Order of two Bloch levels at M in a hexagonal lattice with space group P6cc

A particle in the infinite continuum has H = −∇² + V, with

V = 2 C₁ − 0.8 C₂
C₁ = [cos x + cos y + cos(x − y)] sin 2z
C₂ = [cos(3x − 2y) − cos(3x − y) − cos(2x − 3y) + cos(2x + y) + cos(x − 3y) − cos(x + 2y)] cos z

The coordinates are the phases bᵢ·r of the cell's reciprocal basis, so ∇² = ∂x² + ∂x∂y + ∂y² + 1.5∂z², with energies in units of ħ²b₁²/2m. Reciprocal vectors G = (h, j, l) have integer entries, and |G|² = h² + hj + j² + 1.5l².

At Bloch vector k = (1/2, 0, 0), sector A is even under (x, y, z) → (x, x − y, z + π), and odd under (−x, −x + y, z + π). Sector B is even under (−x, −x + y, z + π) and (−x, −y, z). Bound their lowest levels, E_A and E_B, and Δ = E_B − E_A.

Bounds and percentage ranges are rounded outwards (lower limits down, upper ones up), and each term in a sum's upper bound is rounded up. Percentages and bounds on Δ come from the printed numbers.

Term by term V ≥ −(2×3 + 0.8×6) = −10.8, and subdividing the cell proves V ≥ v = −6.01.

Sector A has symmetrized waves of kinetic energy 0.25, 1.75, 2.25, …, of which ten are needed.

function | kinetic energy t | mean square
f₁ = sin(x/2) | 0.25 | 1/2
f₂ = sin(5x/2 − y) cos z − sin(3x/2 + y) cos z | 6.25 | 1/2
f₃ = sin(x/2) sin 2z | 6.25 | 1/4
f₄ = sin(5x/2 − 2y) cos z − sin(x/2 + 2y) cos z | 6.75 | 1/2
f₅ = sin(3x/2 − y) sin 2z + sin(x/2 + y) sin 2z | 7.75 | 1/2
f₆ = sin(3x/2) sin 2z | 8.25 | 1/4
f₇ = sin(3x/2 − 3y) cos z | 8.25 | 1/4
f₈ = sin(5x/2 − 3y) cos z + sin(x/2 − 3y) cos z | 9.25 | 1/2
f₉ = sin(7x/2 − 2y) cos z − sin(3x/2 + 2y) cos z | 10.75 | 1/2
f₁₀ = sin(7x/2 − y) cos z − sin(5x/2 + y) cos z | 11.25 | 1/2

C₁f₁ = −(1/2) f₃ + (1/2) f₅ + (1/2) f₆
C₂f₁ = (1/2) f₂ − (1/2) f₄ + f₇ − (1/2) f₈ + (1/2) f₉ − (1/2) f₁₀
Vf₁ = −0.4 f₂ − f₃ + 0.4 f₄ + f₅ + f₆ − 0.8 f₇ + 0.4 f₈ − 0.4 f₉ + 0.4 f₁₀

So f₁ has energy θ = 0.25, and squared couplings (after normalization) w₂ = 0.4² = 0.16, w₃ = 1²/2 = 0.5, w₄ = 0.4² = 0.16, w₅ = 1² = 1, w₆ = 1²/2 = 0.5, w₇ = 0.8²/2 = 0.32, w₈ = 0.4² = 0.16, w₉ = 0.4² = 0.16 and w₁₀ = 0.4² = 0.16. W = V − v is nonnegative with mean 6.01 in f₁, so Cauchy–Schwarz gives W ≥ |Wf₁⟩⟨Wf₁|/⟨f₁, Wf₁⟩ (Aronszajn). This rank-one term lifts the lowest level of −∇² + v from −5.76 to at least E, for any E between that and the next level, −4.26, at which Σ w/(t + v − E) ≤ 6.01²/(E + 5.76) − 6.01. At E = −4.27 the left side is 0.66/4.51 + 0.16/5.01 + 1/6.01 + 0.82/6.51 + 0.16/7.51 + 0.16/9.01 + 0.16/9.51 ≤ 0.147 + 0.032 + 0.167 + 0.126 + 0.022 + 0.018 + 0.017 = 0.529 and the right is at least 18.231, so E_A ≥ −4.27. V averages 0 in f₅, so f₁ + u f₅ has energy (0.25 + 2 u + 7.75 u²)/(1 + u²), and u = −0.13 gives E_A ≤ 0.12.

Sector B starts at t = 0.25, 0.75, 1.75, …, of which ten are needed.

function | t | mean square
g₁ = cos(x/2) | 0.25 | 1/2
g₂ = cos(5x/2 − y) cos z − cos(3x/2 + y) cos z | 6.25 | 1/2
g₃ = cos(x/2) sin 2z | 6.25 | 1/4
g₄ = cos(5x/2 − 2y) cos z − cos(x/2 + 2y) cos z | 6.75 | 1/2
g₅ = cos(x/2 − y) sin 2z | 6.75 | 1/4
g₆ = cos(3x/2 − y) sin 2z + cos(x/2 + y) sin 2z | 7.75 | 1/2
g₇ = cos(3x/2) sin 2z | 8.25 | 1/4
g₈ = cos(5x/2 − 3y) cos z − cos(x/2 − 3y) cos z | 9.25 | 1/2
g₉ = cos(7x/2 − 2y) cos z − cos(3x/2 + 2y) cos z | 10.75 | 1/2
g₁₀ = cos(7x/2 − y) cos z − cos(5x/2 + y) cos z | 11.25 | 1/2

C₁g₁ = (1/2) g₃ + g₅ + (1/2) g₆ + (1/2) g₇
C₂g₁ = −(1/2) g₂ + (1/2) g₄ − (1/2) g₈ + (1/2) g₉ − (1/2) g₁₀
Vg₁ = 0.4 g₂ + g₃ − 0.4 g₄ + 2 g₅ + g₆ + g₇ + 0.4 g₈ − 0.4 g₉ + 0.4 g₁₀

Here θ = 0.25, and w₂ = 0.4² = 0.16, w₃ = 1²/2 = 0.5, w₄ = 0.4² = 0.16, w₅ = 2²/2 = 2, w₆ = 1² = 1, w₇ = 1²/2 = 0.5, w₈ = 0.4² = 0.16, w₉ = 0.4² = 0.16 and w₁₀ = 0.4² = 0.16. Now W has mean 6.01, and E = −5.27 lies between −5.76 and −5.26. The sum is 0.66/5.51 + 2.16/6.01 + 1/7.01 + 0.5/7.51 + 0.16/8.51 + 0.16/10.01 + 0.16/10.51 ≤ 0.120 + 0.360 + 0.143 + 0.067 + 0.019 + 0.016 + 0.016 = 0.741, against 6.01²/0.49 − 6.01 ≥ 67.704, so E_B ≥ −5.27. V averages 0 in g₅, so g₁ + u g₅ has energy (0.25 + 2 u + 3.375 u²)/(1 + 0.5 u²), and u = −0.29 gives E_B ≤ −0.04.

So far −5.39 ≤ Δ ≤ 4.23, which leaves the order open. Now let P project on a sector's n functions of least kinetic energy, listed above or not. Ritz's upper bound ignores the rest. Schur's lower bound keeps the couplings to them, but lowers V to −6.01 among them. Aronszajn's lowers W = V + 6.01 ≥ 0 to WP(PWP)⁻¹PW, and also bounds the second level, which Temple's inequality needs.

sector | n | Ritz (upper) | Schur | Aronszajn | Temple | (upper − best lower)/splitting | time
A | 1 | 0.25 | −4.27 | −4.27 | no bound | 909% | 5 ms
A | 5 | 0.25 | −2.92 | −2.79 | no bound | 612% | 6 ms
A | 11 | 0.25 | −1.11 | −0.92 | no bound | 235% | 7 ms
A | 26 | −0.11 | −0.23 | −0.23 | −0.75 | 24% | 12 ms
A | 59 | −0.1587 | −0.1665 | −0.1663 | −0.2678 | 1.5% | 27 ms
A | 133 | −0.1629 | −0.1649 | −0.1648 | −0.1986 | 0.38% | 86 ms
A | 220 | −0.164431 | −0.164457 | −0.164457 | −0.165234 | 0.0052% | 0.2 s
B | 1 | 0.25 | −5.27 | −5.27 | no bound | 1111% | 5 ms
B | 3 | 0.25 | −3.77 | −3.77 | no bound | 809% | 5 ms
B | 7 | 0.25 | −2.28 | −1.59 | no bound | 370% | 7 ms
B | 16 | 0.05 | −1.89 | −1.37 | no bound | 286% | 10 ms
B | 37 | −0.616 | −0.685 | −0.678 | −1.825 | 12% | 18 ms
B | 82 | −0.632 | −0.671 | −0.668 | −1.601 | 7.2% | 43 ms
B | 183 | −0.66137 | −0.66162 | −0.66161 | −0.67420 | 0.048% | 0.1 s

Hence −0.497179 ≤ Δ ≤ −0.496913, and B is lower. The table's percentages take the splitting as 0.497046. Among all the levels at this k (uncertified), E_A is band 3 and E_B is band 1.

First-order perturbation theory gives Δ = 0, missing the splitting. Second order gives 0.25 − 0.66/6 − 0.16/6.5 − 1/7.5 − 0.82/8 − 0.16/9 − 0.16/10.5 − 0.16/11 ≈ −0.16801 for A, which is provably too low, by 0.71% to 0.73% of |Δ|. For B it gives 0.25 − 0.66/6 − 2.16/6.5 − 1/7.5 − 0.5/8 − 0.16/9 − 0.16/10.5 − 0.16/11 ≈ −0.43570, which is provably too high, by about 45% of |Δ|.

Against E_A ≈ −0.164, at n = 11 the Ritz value, 0.251, is 0.415 too high and the Schur bound, −1.107, is 0.943 too low. The omitted part of the state has mean kinetic energy 7.6 and mean potential −0.5 (uncertified), where the bound assumes −6.01. Giving every omitted function the least of their kinetic energies, 5.25, makes the Schur bound −2.283, which multiplies its error by 2.2. Using the floor −10.8 instead makes the Schur bound −5.551, which multiplies its error by 5.7.